Three Coulomb attractions of strengths 2, 3 and 2 between masses 1, 3 and ∞

In the 3D continuum (ħ = 1), three particles with masses 1, 3 and ∞ have
H = p₁²/2 + p₂²/6 − 2/r₁₂ − 3/r₁₃ − 2/r₂₃.
E is the bottom of the spectrum, with particle 3 fixed.

Final and intermediate bounds are rounded outwards (lower ones down, upper ones up), with their coefficients rounded in the safe direction. Gaps come from the printed bounds.

1. Pairs. If the momentum k is conjugate to a separation r, then ak² − g/r is a hydrogen atom, so at least −g²/(4a). A sum of such terms is at least the sum of their minima. If each particle splits its kinetic energy equally among its pairs, they get a = 1/3, 1/4, 1/12, and E ≥ −(4/(1/3) + 9/(1/4) + 4/(1/12))/4 = −24.

2. Better shares. Each of these momenta is conjugate to its pair's separation, and is squared using p₃ as a name for −p₁ − p₂:
k₁₂ = 3p₁/4 − p₂/4, k₁₂² = 3p₁²/4 + p₂²/4 − 3p₃²/16
k₁₃ = 0.93p₁ − 0.07p₃, k₁₃² = 0.93p₁² − 0.0651p₂² + 0.07p₃²
k₂₃ = 5p₂/6 − p₃/6, k₂₃² = −5p₁²/36 + 5p₂²/6 + p₃²/6
The kinetic energy is at least 0.262k₁₂² + 0.348k₁₃² + 0.148k₂₃², term by term:
p₁²: (3/4)·0.262 + 0.93·0.348 − (5/36)·0.148 ≤ 1/2
p₂²: (1/4)·0.262 − 0.0651·0.348 + (5/6)·0.148 ≤ 1/6
p₃²: −(3/16)·0.262 + 0.07·0.348 + (1/6)·0.148 ≤ 0
So E ≥ −(4/0.262 + 9/0.348 + 4/0.148)/4 ≥ −17.04.

3. Local energy. The positive ψ = exp(−3r₁₂/2 − 3r₁₃ − 6r₂₃) cancels every 1/r, and by Barta's inequality E is at least the least value of
Hψ/ψ = −3/2 − 9/2 − 6 − (9/2)·cos θ₁ − 3·cos θ₂,
where θᵢ is the triangle's angle at i. The cosine terms are largest on a line with particle 3 in the middle, where they give 9/2 + 3 = 15/2. So E ≥ −19.5.

4. A trial state. Any state's mean energy bounds E from above. Put r₁₂ = x + y, r₁₃ = x + z, r₂₃ = y + z, with volume r₁₂r₁₃r₂₃ dx dy dz. For the weight exp(−αx − βy − γz), let Π = αβγ. In units of 1/Π³, the overlap (the integral of 1) is 2(α + β + γ)(αβ + αγ + βγ) − 4Π, and the integral of 1/r₁₂ is 2α²β² + (α + β + γ)Π. By parts, ψ = e^(−F) has ⟨p²⟩ = ⟨∇²F⟩/2. Take ψ = exp(−r₁₂/2 − 3r₁₃/2 − 3r₂₃).
ψ² has (α, β, γ) = (4, 7, 9), Π = 252 and overlap 2·20·127 − 4·252 = 4072. 1/r₁₂ gives 2·28² + 5040 = 6608, 1/r₁₃ gives 2·36² + 5040 = 7632 and 1/r₂₃ gives 2·63² + 5040 = 12978.
Then p₁² gives (1/2)·6608 + (3/2)·7632 = 14752 and p₂² gives (1/2)·6608 + 3·12978 = 42238. The kinetic energy is (1/2)·14752 + (1/6)·42238 = 43247/3 and the net attraction is 2·6608 + 3·7632 + 2·12978 = 62068.
Multiplying the exponents by λ gives ⟨H⟩ ≤ 3.5402λ² − 15.242λ. At λ ≈ 2.153, E ≤ −15.242²/(4·3.5402) ≤ −16.40.

Result: −17.04 ≤ E ≤ −16.40. Relative to the trial state's total binding, 16.40, the gaps are 46.3% (equal shares), 3.9% (tuned shares) and 18.9% (local energy). A large basis gives −16.46 (uncertified), 0.58 above the lower bound and 0.06 below the upper.

Since ⟨k²⟩ ≥ ⟨1/r⟩², step 2 also shows that the true ground state has Σ a(⟨1/r⟩ − g/(2a))² ≤ 17.04 − 16.40 = 0.64. Hence
⟨1/r₁₂⟩ lies within √(0.64/0.262) of 2/(2·0.262), so between 2.25 and 5.38; the trial state has 3.49.
⟨1/r₁₃⟩ lies within √(0.64/0.348) of 3/(2·0.348), so between 2.95 and 5.67; the trial state has 4.04.
⟨1/r₂₃⟩ lies within √(0.64/0.148) of 2/(2·0.148), so between 4.67 and 8.84; the trial state has 6.86.

Second case. Three particles with masses 1, 3 and ∞ have
H = p₁²/2 + p₂²/6 − 2/r₁₂ − 3/r₁₃ − 4/r₂₃.

1. Pairs. If each particle splits its kinetic energy equally among its pairs, they get a = 1/3, 1/4, 1/12, and E ≥ −(4/(1/3) + 9/(1/4) + 16/(1/12))/4 = −60.

2. Better shares. Each of these momenta is conjugate to its pair's separation, and is squared using p₃ as a name for −p₁ − p₂:
k₁₂ = 0.9p₁ − p₂/10, k₁₂² = 0.9p₁² + p₂²/10 − 0.09p₃²
k₁₃ = p₁, k₁₃² = p₁²
k₂₃ = 7p₂/8 − p₃/8, k₂₃² = −7p₁²/64 + 7p₂²/8 + p₃²/8
The kinetic energy is at least 50k₁₂²/219 + 5k₁₃²/16 + 12k₂₃²/73, term by term:
p₁²: 0.9·(50/219) + 5/16 − (7/64)(12/73) = 1/2
p₂²: 0.1·(50/219) + (7/8)(12/73) = 1/6
p₃²: −0.09·(50/219) + (1/8)(12/73) = 0
So E ≥ −(4/(50/219) + 9/(5/16) + 16/(12/73))/4 = −5387/150 ≥ −35.92.

3. Local energy. The positive ψ = exp(−3r₁₂/2 − 3r₁₃ − 12r₂₃) cancels every 1/r, and by Barta's inequality E is at least the least value of
Hψ/ψ = −3/2 − 9/2 − 24 − (9/2)·cos θ₁ − 6·cos θ₂,
where θᵢ is the triangle's angle at i. The cosine terms are largest on a line with particle 3 in the middle, where they give 6 + 9/2 = 21/2. So E ≥ −40.5.

4. A trial state. Take ψ = exp(−r₁₂/2 − 2r₁₃ − 13r₂₃/2).
ψ² has (α, β, γ) = (5, 14, 17), Π = 1190 and overlap 2·36·393 − 4·1190 = 23536. 1/r₁₂ gives 2·70² + 42840 = 52640, 1/r₁₃ gives 2·85² + 42840 = 57290 and 1/r₂₃ gives 2·238² + 42840 = 156128.
Then p₁² gives (1/2)·52640 + 2·57290 = 140900 and p₂² gives (1/2)·52640 + (13/2)·156128 = 1041152. The kinetic energy is (1/2)·140900 + (1/6)·1041152 = 731926/3 and the net attraction is 2·52640 + 3·57290 + 4·156128 = 901662.
Multiplying the exponents by λ gives ⟨H⟩ ≤ 10.367λ² − 38.309λ. At λ ≈ 1.848, E ≤ −38.309²/(4·10.367) ≤ −35.39.

Result: −35.92 ≤ E ≤ −35.39. Relative to the trial state's total binding, 35.39, the gaps are 69.5% (equal shares), 1.5% (tuned shares) and 14.4% (local energy). A large basis gives −35.44 (uncertified).

Since ⟨k²⟩ ≥ ⟨1/r⟩², step 2 also shows that the true ground state has Σ a(⟨1/r⟩ − g/(2a))² ≤ 35.92 − 35.39 = 0.53. Hence
⟨1/r₁₂⟩ lies within √(0.53/(50/219)) of 2/(2·(50/219)), so between 2.85 and 5.91; the trial state has 4.13.
⟨1/r₁₃⟩ lies within √(0.53/(5/16)) of 3/(2·(5/16)), so between 3.49 and 6.11; the trial state has 4.50.
⟨1/r₂₃⟩ lies within √(0.53/(12/73)) of 4/(2·(12/73)), so between 10.3 and 14.0; the trial state has 12.3.